The zero-point energy of springs on an open chain of four sites

Each site has a position x and a momentum p = −i∂/∂x. Enclose the lowest eigenvalue E₀ of
  (a) 2H = Σ pᵢ² + 3x₁² + 3x₂² + 3x₃² + 3x₄² + (x₁ − x₂)² + (x₂ − x₃)² + (x₃ − x₄)²
  (b) 2H = Σ pᵢ² + 3x₁² + x₂² + x₃² + 3x₄² + 2(x₁ − x₂)² + 2(x₂ − x₃)² + 2(x₃ − x₄)²
  (c) 2H = Σ pᵢ² + x₁² + 3x₂² + x₃² + 4x₄² + 3(x₁ − x₂)² + 4(x₂ − x₃)² + 2(x₃ − x₄)²

Bounds are rounded outwards (lower ones down, upper ones up), and the rounded matrix W has its diagonal lowered where the proof needs it. Percentages come from the rounded numbers as printed.

(a) The potential is xᵀKx/2, with K = [[4, −1, 0, 0], [−1, 5, −1, 0], [0, −1, 5, −1], [0, 0, −1, 4]]. Dropping the springs gives E₀ ≥ 2√3 ≥ 3.4641, and a product of Gaussians gives E₀ ≤ ½Σ√Kᵢᵢ = 2 + √5 ≤ 4.2361. The exact answer is ½ tr √K, so let W be a rounded, symmetric √K. With A = ∇ + Wx and R = K − W², 2H = A†·A + ΣWᵢᵢ + xᵀRx. If R is diagonally dominant then R ⪰ 0, and ½ tr W is a lower bound. The energy of the state exp(−xᵀWx/2) exceeds that by ¼ tr(RW⁻¹), which is at most (tr R)/(4w) if W ⪰ w > 0.

Take W = [[1.9, −0.2, 0, 0], [−0.2, 2.1, −0.2, 0], [0, −0.2, 2.1, −0.2], [0, 0, −0.2, 1.9]].
Then R = [[0.35, −0.2, −0.04, 0], [−0.2, 0.51, −0.16, −0.04], [−0.04, −0.16, 0.51, −0.2], [0, −0.04, −0.2, 0.35]], whose diagonal dominates by 0.11, 0.11, 0.11, 0.11. So E₀ ≥ 4. Gershgorin's discs give w = 1.7, and E₀ ≤ 4 + 1.72/(4·1.7) = 723/170 ≤ 4.2530, which does not improve on the earlier upper bound.

Take W = [[1.95, −0.25, 0, 0], [−0.25, 2.15, −0.25, 0], [0, −0.25, 2.15, −0.25], [0, 0, −0.25, 1.95]].
Then R = [[0.135, 0.025, −0.0625, 0], [0.025, 0.2525, 0.075, −0.0625], [−0.0625, 0.075, 0.2525, 0.025], [0, −0.0625, 0.025, 0.135]], whose diagonal dominates by 0.0475, 0.09, 0.09, 0.0475. So E₀ ≥ 4.1. Gershgorin's discs give w = 1.65, and E₀ ≤ 4.1 + 0.775/(4·1.65) = 5567/1320 ≤ 4.2175.

Hence 4.1 ≤ E₀ ≤ 4.2175, a gap of 16% of the upper bound on what the springs add (4.2175 − 3.4641 = 0.7534). Numerically (uncertified) E₀ ≈ 4.1972, so the lower bound has 83% of the slack.

(b) Now K = [[5, −2, 0, 0], [−2, 5, −2, 0], [0, −2, 5, −2], [0, 0, −2, 5]]. Without springs, E₀ ≥ 1 + √3 ≥ 2.7320, and a product of Gaussians gives E₀ ≤ ½Σ√Kᵢᵢ = 2√5 ≤ 4.4722.

Keeping only the diagonal and the bonds, take W = [[2.1, −0.5, 0, 0], [−0.5, 2, −0.5, 0], [0, −0.5, 2, −0.5], [0, 0, −0.5, 2.1]].
Then R = [[0.34, 0.05, −0.25, 0], [0.05, 0.5, 0, −0.25], [−0.25, 0, 0.5, 0.05], [0, −0.25, 0.05, 0.34]], whose diagonal dominates by 0.04, 0.2, 0.2, 0.04. So E₀ ≥ 4.1. Gershgorin's discs give w = 1, and E₀ ≤ 4.1 + 1.68/(4·1) = 4.52, which does not improve on the earlier upper bound.

Take W = [[2.14, −0.46, −0.06, −0.02], [−0.46, 2.1, −0.48, −0.06], [−0.06, −0.48, 2.1, −0.46], [−0.02, −0.06, −0.46, 2.14]].
Then R = [[0.2048, −0.0796, 0.0244, 0.0304], [−0.0796, 0.1444, −0.0392, 0.0244], [0.0244, −0.0392, 0.1444, −0.0796], [0.0304, 0.0244, −0.0796, 0.2048]], whose diagonal dominates by 0.0704, 0.0012, 0.0012, 0.0704. So E₀ ≥ 4.24. Gershgorin's discs give w = 1.1, and E₀ ≤ 4.24 + 0.6984/(4·1.1) ≤ 4.3988.

Hence 4.24 ≤ E₀ ≤ 4.3988, a gap of 9.5% of the upper bound on what the springs add (4.3988 − 2.732 = 1.6668). Numerically E₀ ≈ 4.3176, so the upper bound has 51% of the slack.

(c) Now K = [[4, −3, 0, 0], [−3, 10, −4, 0], [0, −4, 7, −2], [0, 0, −2, 6]]. Without springs, E₀ ≥ 2 + √3/2 ≥ 2.8660, and a product of Gaussians gives E₀ ≤ ½Σ√Kᵢᵢ = 1 + √6/2 + √7/2 + √10/2 ≤ 5.1288.

Keeping only the diagonal and the bonds, take W = [[1.7, −0.6, 0, 0], [−0.6, 2.8, −0.7, 0], [0, −0.7, 2.3, −0.4], [0, 0, −0.4, 2.3]].
Then R = [[0.75, −0.3, −0.42, 0], [−0.3, 1.31, −0.43, −0.28], [−0.42, −0.43, 1.06, −0.16], [0, −0.28, −0.16, 0.55]], whose diagonal dominates by 0.03, 0.3, 0.05, 0.11. So E₀ ≥ 4.55. Gershgorin's discs give w = 1.1, and E₀ ≤ 4.55 + 3.67/(4·1.1) = 2369/440 ≤ 5.3841, which does not improve on the earlier upper bound.

Take W = [[1.86, −0.62, −0.1, −0.02], [−0.62, 2.98, −0.74, −0.06], [−0.1, −0.74, 2.48, −0.42], [−0.02, −0.06, −0.42, 2.4]].
Then R = [[0.1456, −0.0744, −0.0332, 0.006], [−0.0744, 0.184, −0.0468, −0.0004], [−0.0332, −0.0468, 0.1156, 0.0032], [0.006, −0.0004, 0.0032, 0.0596]], whose diagonal dominates by 0.032, 0.0624, 0.0324, 0.05. So E₀ ≥ 4.86. Gershgorin's discs give w = 1.12, and E₀ ≤ 4.86 + 0.5048/(4·1.12) ≤ 4.9727.

Hence 4.86 ≤ E₀ ≤ 4.9727, a gap of 5.3% of the upper bound on what the springs add (4.9727 − 2.866 = 2.1067). Numerically E₀ ≈ 4.9099, so the upper bound has 56% of the slack.